Is the CCSD density matrix that of any state? Singlet BeB⁺ at 4.4 Å, (4e, 8o)

The bond is stretched from 2.21 to 4.4 Å. H is the Coulomb Hamiltonian of 4 electrons in the 8 natural orbitals of a ¹A₁ CASSCF/def2-SVP solution, with 2 inner orbitals (2 a₁) kept full. This finite model is defined by its integrals in double precision, and its lower bounds say nothing about the continuum.

Orbitals (C2v labels; main atomic weights):
1 (a₁): B 2sσ
2 (a₁): σ*; Be 2s 88%, B 2s 10%
3 (a₁): σ; Be 2p 71%, B 2p 26%
4 (b₁), 5 (b₂): Be 2pπ
6 (b₁), 7 (b₂): π*; B 2p 84%, Be 2p 12%
8 (a₁): σ*; B 2p 68%, Be 2p 28%

The determinant Φ with occupations |22000000⟩ lies at −38.7619 hartree. E is H's lowest singlet eigenvalue, in millihartree (mEh) from there, and −E will be called the correlation energy. Which positivity conditions do the CCSD moments break, and does that take the CCSD energy below E?

Energy bounds are rounded outwards (lower ones down, upper ones up), and the Hartree–Fock, MP2, CCSD and CCSD(T) energies towards E. The bounds' gaps, and the percentages that follow, come from the printed numbers.

⟨H⟩ is linear in the one- and two-electron density matrices (the moments), so its minimum under conditions that every state obeys is a lower bound, here certified in interval arithmetic. The minimizing moments are called the optimum. With annihilators a, occupations n = a†a and their total N, ⟨B†B⟩ ≥ 0 for any linear combination B of monomials aa (D), a†a† (Q) or a†a (G). For aaa (T1) or a†aa (T2), the three-electron terms cancel in ⟨B†B + BB†⟩ ≥ 0. The moments are spin-invariant, and obey the sum rules ⟨X(N − 4)⟩ = ⟨XS_z⟩ = 0 for X = 1 or a†a.

Full CI (104 ¹A₁ functions) gives a state Ψ with the leading weights |22000000⟩ 0.825, |20200000⟩ 0.020, |20020000⟩ 0.019, |20002000⟩ 0.019, |02000200⟩ 0.016, |02000020⟩ 0.016. Ψ proves E ≤ −99.966 and is numerically exact, so a lower bound's gap to that is its own slack. MP2, CCSD (iterated from the CISD amplitudes) and CCSD(T) are floating-point values for the same H, on the restricted Hartree–Fock solution that Φ relaxes to. Its HOMO–LUMO gap is 0.22 hartree. In mEh from Φ, it lies at −1.068, MP2 at −48.812, CCSD at −99.816 and CCSD(T) at −99.942.

The CCSD moments are symmetrized matrix elements between its left (Λ) and right states. They obey the sum rules and give its energy, but since the two states differ, squares need not be positive. Like the optima, they are uncertified. In this selection, n with no arrow counts both spins, and S is an orbital's spin.
rounded mean of | Ψ | CCSD | DQG+T1+T2 | DQG
n₁ | 1.827 | 1.828 | 1.816 | 1.786
n₂ | 1.806 | 1.807 | 1.779 | 1.636
n₃ | 0.073 | 0.072 | 0.079 | 0.123
n₄, n₅ | 0.062 | 0.062 | 0.063 | 0.067
n₆, n₇ | 0.059 | 0.059 | 0.065 | 0.085
n₈ | 0.053 | 0.053 | 0.070 | 0.151
a†₃↑a†₃↓a₂↓a₂↑ | −0.140 | −0.140 | −0.139 | −0.152
a†₄↑a†₄↓a₂↓a₂↑ | −0.136 | −0.136 | −0.132 | −0.116
a†₆↑a†₆↓a₁↓a₁↑ | −0.129 | −0.129 | −0.128 | −0.137
S₁·S₂ | −0.024 | −0.027 | −0.026 | −0.027
S₃·S₈ | −0.013 | −0.014 | −0.013 | −0.010

An eigenvalue is the least value of a condition's mean square over B with coefficients of norm 1. For the CCSD moments:
condition | eigenvalue | its operator B
D | −0.00023 | 0.48 a₈↓a₈↑ + 0.47 a₆↓a₆↑ + 0.47 a₇↓a₇↑ − 0.26 a₈↓a₃↑ + 0.26 a₈↑a₃↓ + …
Q | −0.00008 | 0.55 a†₁↑a†₂↓ − 0.55 a†₁↓a†₂↑ + 0.49 a†₁↑a†₁↓ − 0.40 a†₂↑a†₂↓ + …
G | −0.00027 | 0.56 a†₁↑a₈↑ + 0.56 a†₁↓a₈↓ − 0.40 a†₂↑a₃↑ − 0.40 a†₂↓a₃↓ + 0.12 a†₂↑a₈↑ + …
T1 | −0.00017 | 0.57 a₃↓a₂↑a₁↑ + 0.45 a₈↓a₂↑a₁↑ − 0.45 a₃↑a₂↓a₁↑ − 0.42 a₈↑a₂↓a₁↑ − 0.20 a₈↑a₁↓a₁↑ + …
T2 | −0.0012 | 0.24 n₃↑a₂↑ + 0.23 n₃↓a₂↑ + 0.23 n₄↓a₂↑ + 0.23 n₅↓a₂↑ + 0.23 n₄↑a₂↑ + …

CCSD violates D, for example on orbitals 3 [σ] and 6 [π*]. For B = a₆↑a₃↑, B†B = n₃↑n₆↑ has the mean 0.000790 in Ψ, but −0.000008 in CCSD.

CCSD violates Q, for example on orbitals 1 [B 2sσ], 2 [σ*], 3 [σ] and 8 [σ*]. Take B₁ = a†₃↑a†₈↑, B₂ = a†₁↑a†₃↑ and B₃ = a†₁↑a†₂↑.
rounded mean of | Ψ | CCSD
B₁†B₁ = (1−n₃↑)(1−n₈↑) = 1 − n₃↑ − n₈↑ + n₃↑n₈↑ | 0.938091 | 0.937467
B₂†B₂ = (1−n₁↑)(1−n₃↑) = 1 − n₁↑ − n₃↑ + n₁↑n₃↑ | 0.074793 | 0.076892
B₃†B₃ = (1−n₁↑)(1−n₂↑) = 1 − n₁↑ − n₂↑ + n₁↑n₂↑ | 0.008458 | 0.000043
B₁†B₂ = (1 − n₃↑)a†₁↑a₈↑ | 0.000027 | 0.000445
B₁†B₃ = a₈↑a₃↑a†₁↑a†₂↑ = a†₁↑a†₂↑a₈↑a₃↑ | 0.006779 | 0.006445
B₂†B₃ = −(1 − n₁↑)a†₂↑a₃↑ | 0.000032 | 0.001512
For B = B₁ + 2B₂ − 96B₃, the last column gives ⟨B†B⟩ = 0.937467 + 4×0.076892 + 9216×0.000043 + 4×0.000445 − 192×0.006445 − 384×0.001512 = −0.174945, against 77.872443 in Ψ.

CCSD violates G, for example on orbitals 1 [B 2sσ], 2 [σ*], 3 [σ] and 8 [σ*]. Take B₁ = a†₂↑a₃↓, B₂ = a†₁↑a₈↓ and B₃ = a†₁↑a₃↓.
rounded mean of | Ψ | CCSD
B₁†B₁ = (1−n₂↑)n₃↓ = n₃↓ − n₂↑n₃↓ | 0.028347 | 0.027445
B₂†B₂ = (1−n₁↑)n₈↓ = n₈↓ − n₁↑n₈↓ | 0.020314 | 0.019565
B₃†B₃ = (1−n₁↑)n₃↓ = n₃↓ − n₁↑n₃↓ | 0.010997 | 0.008569
B₁†B₂ = a†₃↓a₂↑a†₁↑a₈↓ = −a†₁↑a†₃↓a₈↓a₂↑ | −0.008016 | −0.008752
B₁†B₃ = −n₃↓a†₁↑a₂↑ | 0.005516 | 0.006079
B₂†B₃ = (1 − n₁↑)a†₈↓a₃↓ | 0.008317 | 0.009082
For B = 4B₁ + 6B₂ − 9B₃, the last column gives ⟨B†B⟩ = 16×0.027445 + 36×0.019565 + 81×0.008569 − 48×0.008752 − 72×0.006079 − 108×0.009082 = −0.001091, against 0.395457 in Ψ.

CCSD violates T1, for example on orbitals 1 [B 2sσ], 2 [σ*], 3 [σ] and 8 [σ*]. Take B₁ = a₈↑a₃↑a₁↑ and B₂ = a₈↑a₂↑a₁↑ (braces are anticommutators).
rounded mean of | Ψ | CCSD
{B₁†, B₁} = n₁↑n₃↑n₈↑ + (1−n₁↑)(1−n₃↑)(1−n₈↑) = 1 − n₁↑ − n₃↑ − n₈↑ + n₁↑n₃↑ + n₁↑n₈↑ + n₃↑n₈↑ | 0.05604 | 0.05793
{B₂†, B₂} = n₁↑n₂↑n₈↑ + (1−n₁↑)(1−n₂↑)(1−n₈↑) | 0.00580 | −0.00001
{B₁†, B₂} = [n₁↑n₈↑ − (1−n₁↑)(1−n₈↑)]a†₃↑a₂↑ = −(1 − n₁↑ − n₈↑)a†₃↑a₂↑ | 0.00002 | 0.00126
The last column's −0.00001 for B₂ is already impossible, and the cross term makes it worse. For B = B₁ − 28B₂, ⟨B†B + BB†⟩ = 0.05793 − 784×0.00001 − 56×0.00126 = −0.02047, against 4.60212 in Ψ.

CCSD violates T2, for example on orbitals 1 [B 2sσ], 2 [σ*], 3 [σ] and 8 [σ*]. Take B₁ = a†₃↓a₂↑a₁↑, B₂ = a†₂↓a₃↑a₁↑, B₃ = a†₃↓a₈↑a₂↑ and B₄ = a†₂↓a₂↑a₁↑, with {B₂†, B₃} = 0.
rounded mean of | Ψ | CCSD
{B₁†, B₁} = n₁↑n₂↑(1−n₃↓) + (1−n₁↑)(1−n₂↑)n₃↓ = n₃↓ + n₁↑n₂↑ − n₁↑n₃↓ − n₂↑n₃↓ | 0.828047 | 0.817129
{B₂†, B₂} = n₁↑(1−n₂↓)n₃↑ + (1−n₁↑)n₂↓(1−n₃↑) | 0.078546 | 0.086598
{B₃†, B₃} = n₂↑(1−n₃↓)n₈↑ + (1−n₂↑)n₃↓(1−n₈↑) | 0.035453 | 0.037141
{B₄†, B₄} = n₁↑n₂↑(1−n₂↓) + (1−n₁↑)(1−n₂↑)n₂↓ | 0.000167 | 0.000116
{B₁†, B₂} = −[n₁↑ + (1−n₁↑)]a†₂↑a†₂↓a₃↓a₃↑ = −a†₂↑a†₂↓a₃↓a₃↑ | 0.139969 | 0.139883
{B₁†, B₃} = −[n₂↑(1−n₃↓) − (1−n₂↑)n₃↓]a†₁↑a₈↑ = −(n₂↑ − n₃↓)a†₁↑a₈↑ | −0.000193 | −0.000722
{B₁†, B₄} = −[n₁↑n₂↑ − (1−n₁↑)(1−n₂↑)]a†₂↓a₃↓ = (1 − n₁↑ − n₂↑)a†₂↓a₃↓ | −0.000131 | −0.002413
{B₂†, B₄} = [n₁↑(1−n₂↓) − (1−n₁↑)n₂↓]a†₃↑a₂↑ = (n₁↑ − n₂↓)a†₃↑a₂↑ | 0.000105 | 0.001276
{B₃†, B₄} = −[n₂↑ + (1−n₂↑)]a†₂↓a†₈↑a₃↓a₁↑ = −a†₂↓a†₈↑a₃↓a₁↑ | 0.001812 | 0.001851
For B = B₁ − 3B₂ − 5B₃ + 94B₄, the last column gives ⟨B†B + BB†⟩ = 0.817129 + 9×0.086598 + 25×0.037141 + 8836×0.000116 − 6×0.139883 + 10×0.000722 − 188×0.002413 − 564×0.001276 − 940×0.001851 = −0.195314, against 1.271886 in Ψ.

The lower bounds L are:
conditions | L | gap over −E | seconds
DQ | −293.970 | 194% | 0.06
DQG | −111.517 | 12% | 0.1
DQG+T1 | −108.924 | 9.0% | 0.2
DQG+T1+T2 | −100.560 | 0.59% | 1.4
Each comes with an identity ⟨H⟩ − L = a sum of squares, which holds for any moments that obey the sum rules. Split by condition, the certificates found give, in mEh:
certificate | moments | D | Q | G | T1 | T2 | rounding | ⟨H⟩ − L
DQ | Ψ | 164.464 | 29.538 | – | – | – | 0.002 | 194.004
DQ | CCSD | 164.679 | 29.474 | – | – | – | 0.001 | 194.154
DQG | Ψ | 1.247 | 1.684 | 8.619 | – | – | 0.001 | 11.551
DQG | CCSD | 1.288 | 1.672 | 8.741 | – | – | 0.000 | 11.701
DQG+T1 | Ψ | 0.953 | 0.000 | 6.548 | 1.456 | – | 0.001 | 8.958
DQG+T1 | CCSD | 1.074 | 0.000 | 6.574 | 1.460 | – | 0.000 | 9.108
DQG+T1+T2 | Ψ | 0.173 | 0.000 | 0.011 | 0.141 | 0.269 | 0.000 | 0.594
DQG+T1+T2 | CCSD | 0.266 | 0.000 | 0.024 | 0.140 | 0.314 | 0.000 | 0.744

CCSD is at least 0.150 mEh above E (about 0.15% of −E), although no state has its moments. CCSD(T) is at least 0.024 mEh above E (about 0.024% of −E). MP2 is at least 51.154 mEh above E (about 51% of −E).